TE gap above band 3 of a hexagonal photonic crystal of round holes, with plane group p31m

Light in the plane of an infinite crystal obeys −∇·(∇H/ε) = (2πν)² H, for the field perpendicular to the plane, where ν is 1 over the vacuum wavelength. The cell is spanned by two unit vectors 120° apart. With centres in fractional coordinates, ε = 2 in discs of radius 0.08 centred at (0, 0.8), (0.2, 0.2) and (0.8, 0); ε = 2 in discs of radius 0.16 centred at (0, 1/3), (1/3, 0) and (2/3, 2/3); and ε = 12 elsewhere. Bound max ν₃(k) and min ν₄(k) over the Brillouin zone.

Bounds, including that on |k|, are rounded outwards (lower ones down, upper ones up). So are the percentages that bound gap/midgap, which come from the printed bounds on ν.

Wave vectors are listed in the reciprocal basis, so exp(2πi G·r) is periodic for integers G = (h, j), and |G|² = (4/3)[h² + hj + j²]. The discs fill f = 3×π×0.08²/(√3/2) ≈ 0.06965 and 3×π×0.16²/(√3/2) ≈ 0.2786 of the cell. So 1/ε has mean 0.2284 and Fourier coefficients (5/12) × Σ f F S, where F = 2J₁(x)/x at x = 2π|G| × radius, and S is the mean of exp(−2πi G·r) over the centres. These are the first few, with each entry calculated from unrounded values:

G | G² | x | F | S | coefficient
(1, 0) | 4/3 | 0.58, 1.16 | 0.958, 0.841 | 0.539, 0 | 0.0150
(1, 1) | 4 | 1.01, 2.01 | 0.879, 0.573 | −0.064 + 0.438i, −0.5 − 0.866i | −0.0349 − 0.0464i
(2, 0) | 16/3 | 1.16, 2.32 | 0.841, 0.462 | −0.206, 0 | −0.0050
(2, 1) | 28/3 | 1.54, 3.07 | 0.733, 0.203 | −0.436 + 0.709i, 0 | −0.0093 + 0.0151i
(3, 0) | 12 | 1.74, 3.48 | 0.666, 0.083 | −0.206, 1 | 0.0057
(2, 2) | 16 | 2.01, 4.02 | 0.573, −0.037 | −0.436 + 0.709i, −0.5 + 0.866i | −0.0051 + 0.0081i
(3, 1) | 52/3 | 2.09, 4.19 | 0.544, −0.064 | −0.064 + 0.438i, 0 | −0.0010 + 0.0069i

Write [g] for a function's matrix in the kept plane waves. Ritz's method, with [1/ε], gives upper bounds. By Cauchy–Schwarz, multiplication by a positive g is at least the operator that is [1/g]⁻¹ on those waves and 0 on the rest. Apply that to g = 1/ε − 1/c, with a constant c > 12. The omitted waves then decouple and see ε = c. So replacing [1/ε] by 1/c + [1/g]⁻¹ gives lower bounds, so long as each omitted wave has |k + G|² ≥ cν².

Symmetry and time reversal leave 1/12 of the zone, a triangle with corners Γ = (0, 0), M = (1/2, 0) and K = (1/3, 1/3). There |k| ≤ 0.667, so c = (least omitted |G| − 0.667)²/0.53², rounded down, serves up to ν = 0.53. The usual inverse rule, [ε]⁻¹, is the limit c → ∞, which has no such guarantee. Where a coarse search puts the edges:

waves | next G² | c | ν₃ at Γ | ν₄ at M | ν₄ by the inverse rule | time
19 | 28/3 | 20.3 | [0.352, 0.445] | [0.363, 0.516] | 0.406 | 6 ms
61 | 76/3 | 67.8 | [0.370, 0.414] | [0.410, 0.463] | 0.414 | 14 ms
199 | 76 | 230 | [0.376, 0.401] | [0.418, 0.444] | 0.419 | 0.1 s
595 | 676/3 | 732 | [0.3775, 0.3873] | [0.420, 0.435] | 0.421 | 2.2 s

With 595 waves, the symmetry points and corners have:

k | vacuum ν² | ν₃ | ν₄
Γ | 0, 4/3 (×6) | [0.377, 0.388] | [0.445, 0.458]
M | 1/3 (×2), 1 (×2) | [0.331, 0.340] | [0.420, 0.435]
K | 4/9 (×3), 16/9 (×3) | [0.250, 0.260] | [0.494, 0.509]

The quadratic form is convex in k. So on a triangle, the top Ritz value in the centre's three lowest states is greatest at a corner, and bounds ν₃ from above. Five triangles give ν₃ ≤ 0.400:

corners | its ν there
Γ, (1/8, 0), (1/12, 1/12) | 0.400, 0.378, 0.373
(1/12, 1/12), (1/4, 0), (1/6, 1/6) | 0.372, 0.368, 0.335
(1/8, 0), (1/4, 0), (1/12, 1/12) | 0.378, 0.362, 0.373
(1/6, 1/6), M, K | 0.338, 0.367, 0.274
(1/4, 0), M, (1/6, 1/6) | 0.364, 0.352, 0.344

For ν₄, take the lower-bound form, replace it by its tangent in k at the centre, and add a large penalty, of rank three, on its own three lowest states there. The least eigenvalue is then at most ν₄², and concave in k, so it's least at a corner. Five triangles give ν₄ ≥ 0.410:

corners | its ν there
Γ, (1/4, 0), (1/6, 1/6) | 0.424, 0.424, 0.446
(1/6, 1/6), (1/3, 1/12), K | 0.450, 0.425, 0.487
(1/4, 0), M, (1/6, 1/6) | 0.424, 0.410, 0.445
(1/3, 1/12), (5/12, 1/6), K | 0.423, 0.448, 0.490
(1/3, 1/12), M, (5/12, 1/6) | 0.430, 0.411, 0.444

Now bisect the worst cell repeatedly, each half keeping its parent's bound if that is better.

triangles | max ν₃ ≤ | min ν₄ ≥ | gap/midgap ≥ | time
1 + 1 | 0.449 | 0.379 | not proved | 1.3 s
5 + 5 | 0.400 | 0.410 | 2.4% | 8.3 s
20 + 20 | 0.388 | 0.420 | 7.9% | 30 s

So 0.388 < ν < 0.420 has no TE mode. Conversely ν₃ ≥ 0.3775 at Γ and ν₄ ≤ 0.435 at M, which encloses both edges and limits the ratio to 14.2%. Before rounding, the cutoff's uncertainty in those two levels makes up nearly all of the enclosures' combined width. Those two Ritz states hold 85% and 64% of their electric energy where ε = 12.

TM modes fill this gap: band 5 runs from below 0.371 at Γ to above 0.466 at M.

With 301 waves and other sizes:

radius | max ν₃ | min ν₄
0.065, 0.145 | [0.360, 0.370] | [0.390, 0.408]
0.075, 0.155 | [0.370, 0.384] | [0.409, 0.430]
0.085, 0.165 | [0.383, 0.405] | [0.430, 0.454]
0.095, 0.175 | [0.402, 0.430] | [0.454, 0.480]

Raising ε anywhere lowers every frequency, so 0.405 < ν < 0.409 stays free of TE modes even if each radius errs independently by up to 0.005.